Moment hierarchy for the spin-1/2 XYZ model on the body-centred tetragonal lattice, J = (1, 0.6), η = 0.8, Δ = 0.2

Spins 1/2 with Pauli matrices X, Y, Z sit on the infinite body-centred tetragonal lattice (square layers, each over the squares' centres of the last). Its 3D cell has one site (A), and A(0,0,1) is A shifted by (0,0,1) cells. Each cell's six bonds form two symmetry classes:
class 1, J₁ = 1: A–A(0,0,1), A–A(1,−1,0) (in a layer, making sheets)
class 2, J₂ = 0.6: A–A(1,0,0), A–A(0,1,0), A–A(1,0,1), A–A(0,1,1) (between layers, making a connected net)
H = Σ J (XᵢXⱼ + η YᵢYⱼ + Δ ZᵢZⱼ) counts each bond once, with η = 0.8 and Δ = 0.2. Bound the ground-state energy per site, e.

Bounds and proved ranges are rounded outwards (lower ends down, upper ends up). Gaps and percentages come from the printed numbers.

Let x₁, x₂ be the means of ⟨XX⟩ over each class, y₁, y₂ those of ⟨YY⟩ over each class and z₁, z₂ those of ⟨ZZ⟩ over each class. Then e = 2x₁ + 2.4 x₂ + 1.6 y₁ + 1.92 y₂ + 0.4 z₁ + 0.48 z₂. Squares give a first bound. Products are symmetrized, so that anticommuting strings cancel, and a string outside H is bounded by ±1.
Call A site 0 and A(0,0,1), A(0,0,−1), A(1,−1,0), A(−1,1,0), A(1,0,0), A(−1,0,0), A(0,1,0), A(0,−1,0), A(1,0,1), A(−1,0,−1), A(0,1,1), A(0,−1,−1) sites 1 to 12, with T₁ = X₀X₁+X₀X₂+X₀X₃+X₀X₄, T₂ = X₀X₅+X₀X₆+X₀X₇+X₀X₈+X₀X₉+X₀X₁₀+X₀X₁₁+X₀X₁₂, T₃ = Y₀Y₁+Y₀Y₂+Y₀Y₃+Y₀Y₄, T₄ = Y₀Y₅+Y₀Y₆+Y₀Y₇+Y₀Y₈+Y₀Y₉+Y₀Y₁₀+Y₀Y₁₁+Y₀Y₁₂, T₅ = Z₀Z₁+Z₀Z₂+Z₀Z₃+Z₀Z₄ and T₆ = Z₀Z₅+Z₀Z₆+Z₀Z₇+Z₀Z₈+Z₀Z₉+Z₀Z₁₀+Z₀Z₁₁+Z₀Z₁₂. For V = 8.29 + T₁ + 0.5 T₂ + 0.82 T₃ + 0.42 T₄ + 0.3 T₅ + 0.14 T₆,
  0 ≤ V² = 68.7241 + 16.58 T₁ + 8.29 T₂ + 13.5956 T₃ + 6.9636 T₄ + 4.974 T₅ + 2.3212 T₆ + T₁² + T₁T₂ + 1.64 T₁T₃ + 0.84 T₁T₄ + 0.6 T₁T₅ + 0.28 T₁T₆ + 0.25 T₂² + 0.82 T₂T₃ + 0.42 T₂T₄ + 0.3 T₂T₅ + 0.14 T₂T₆ + 0.6724 T₃² + 0.6888 T₃T₄ + 0.492 T₃T₅ + 0.2296 T₃T₆ + 0.1764 T₄² + 0.252 T₄T₅ + 0.1176 T₄T₆ + 0.09 T₅² + 0.084 T₅T₆ + 0.0196 T₆².
On average T₁ = 4x₁, T₂ = 8x₂, T₃ = 4y₁, T₄ = 8y₂, T₅ = 4z₁, T₆ = 8z₂, T₁² ≤ 16, T₁T₂ ≤ 16 + 16x₂, T₁T₃ = −4z₁, T₁T₄ = 0, T₁T₅ = −4y₁, T₁T₆ = 0, T₂² ≤ 48 + 16x₁, T₂T₃ = 0, T₂T₄ = −8z₂, T₂T₅ = 0, T₂T₆ = −8y₂, T₃² ≤ 16, T₃T₄ ≤ 16 + 16y₂, T₃T₅ = −4x₁, T₃T₆ = 0, T₄² ≤ 48 + 16y₁, T₄T₅ = 0, T₄T₆ = −8x₂, T₅² ≤ 16, T₅T₆ ≤ 16 + 16z₂ and T₆² ≤ 48 + 16z₁, so 68.352 x₁ + 81.3792 x₂ + 54.8048 y₁ + 65.6096 y₂ + 13.6496 z₁ + 16.5536 z₂ ≥ −146.6953.
Multiplying by 0.02926 gives e ≥ −4.29231 + R, with the remainder R = 0.00003 x₁ + 0.01885 x₂ − 0.00359 y₁ + 0.00027 y₂ + 0.00062 z₁ − 0.00436 z₂ (rounded away from zero). Since x₁ ≥ −1, x₂ ≥ −1, y₁ ≤ 1, y₂ ≥ −1, z₁ ≥ −1 and z₂ ≤ 1, R ≥ −0.02772. So e ≥ −4.3201.

Any state bounds e from above. These repeat a unit along the given cell vectors, perhaps with commuting or disjoint gates on top, so that interval arithmetic can evaluate them on the infinite lattice.
optimized unit | repeated by | e ≤
two unentangled spins | (1,0,0) (1,−1,1) (0,1,1) | −2 + 10⁻⁶
two spins with 12 commuting gates exp(−iθSᶻSᶻ), one a bond, in local axes | (1,0,0) (1,−1,1) (0,1,1) | −2.1858
one 12-site cluster | (2,0,0) (1,−2,1) (0,2,2) | −2.1121
one 12-site cluster joined by three 4-site gates | (2,0,0) (1,−2,1) (0,2,2) | −2.1672

The matrix ⟨P†Q⟩ over any list of operators is positive semidefinite in every state. A ground state averaged over symmetries keeps its energy, so entries can be equated under translations and 16 point operations, and many vanish or coincide by spin symmetries and time reversal. Optimizing over the remaining entries, or moments, is a semidefinite program, whose dual certificate is verified in interval arithmetic. The list is centred on A, with 1 included, and reach is the sum of an operator's sites' distances from the centre, in bonds. For example, with A, A(0,0,1), A(1,0,0), A(0,0,−1) as sites 0 to 3, the matrix's real part includes
P \ Q | X₀ | X₁ | X₂ | iZ₀Y₂ | iZ₀Y₃
X₀ | 1 | x₁ | x₂ | y₂ | y₁
X₁ | x₁ | 1 | ⟨X₁X₂⟩ | 0 | 0
X₂ | x₂ | ⟨X₁X₂⟩ | 1 | −z₂ | 0
iZ₀Y₂ | y₂ | 0 | −z₂ | 1 | y₂
iZ₀Y₃ | y₁ | 0 | 0 | y₂ | 1

rung | operators added (how many) | moments | e ≥ | relative gap to −2.1858 | seconds
1 | X, Y, Z to reach 1 (39); H's own bond strings to reach 1 (36) | 24 | −2.5572 | 17% | <0.1
2 | X, Y, Z to reach 3 (441); H's own bond strings to reach 2 (108) | 477 | −2.5572 | 17% | 1
3 | other Pauli strings on bonds to reach 2 (216) | 732 | −2.2858 | 4.6% | 2
4 | other Pauli strings on bonds to reach 3 (720) | 2007 | −2.2675 | 3.7% | 11

Starting from rung 3's −2.2858, each group of operators is either dropped or extended by one shell, and the extensions' gains were used to choose rung 4:
operators | e ≥ if dropped | next reach (how many) | moments | e ≥ if extended
X, Y, Z | −2.5572 | not run | – | –
H's own bond strings | −2.2858 | 3 (360) | 1656 | −2.2858
other Pauli strings on bonds | −2.5572 | 3 (720) | 2007 | −2.2675
Of the extensions that were run, that of other Pauli strings on bonds gains most, 0.0183 or 18% of that rung's gap.

Rung 4 raises the −4.3201 worked out above to −2.2675, with a separate certificate that isn't printed. So −2.2675 ≤ e ≤ −2.1858, which is 0.1858 to 0.2675 below the unentangled state's −2. Diagonalizing 15 sites with periods (2,1,2) (2,−1,−1) (1,−2,1) gives an uncertified −1.6052, which the upper bound rules out for the infinite lattice. Minimizing and maximizing a mean under rung 3 and e ≤ −2.1858 bounds it too.
symmetry-averaged mean | rung 4, uncertified | best trial state | proved range
x₁ | −0.827 | −0.926 | −0.973 to −0.438
x₂ | −0.012 | −0.001 | −0.100 to 0.020
y₁ | −0.268 | −0.135 | not run
y₂ | −0.039 | −0.028 | not run
z₁ | −0.190 | −0.140 | not run
z₂ | −0.017 | −0.011 | −0.111 to 0.056
XX on A–A(1,1,1) (2 steps) | −0.008 | not run | −0.965 to 0.966
XX on A–A(1,−1,1) (2 steps) | 0.788 | not run | 0.323 to 0.968
XX on A–A(2,1,1) (3 steps) | −0.004 | not run | −0.102 to 0.080
XX on A–A(2,−1,−1) (3 steps) | −0.011 | not run | not run

At other values of Δ, rung 3 and a state with commuting gates, its repeating unit and angles chosen afresh for each row, give these bounds, beside some of the rung's uncertified means:
Δ | e ≥ | e ≤ | relative gap | z₁ | z₂ | XX on A–A(1,1,1)
−0.4 | −2.1198 | −2.0704 | 2.4% | −0.06 | 0.06 | −0.02
−0.2 | −2.1478 | −2.0904 | 2.7% | −0.13 | 0.01 | −0.01
0 | −2.2062 | −2.1307 | 3.5% | −0.16 | −0.01 | −0.002
0.4 | −2.3849 | −2.2526 | 5.9% | −0.24 | −0.03 | 0.01
0.6 | −2.5054 | −2.3288 | 7.6% | −0.29 | −0.03 | 0.01
1 | −2.8469 | −2.5032 | 14% | −0.51 | −0.03 | 0.03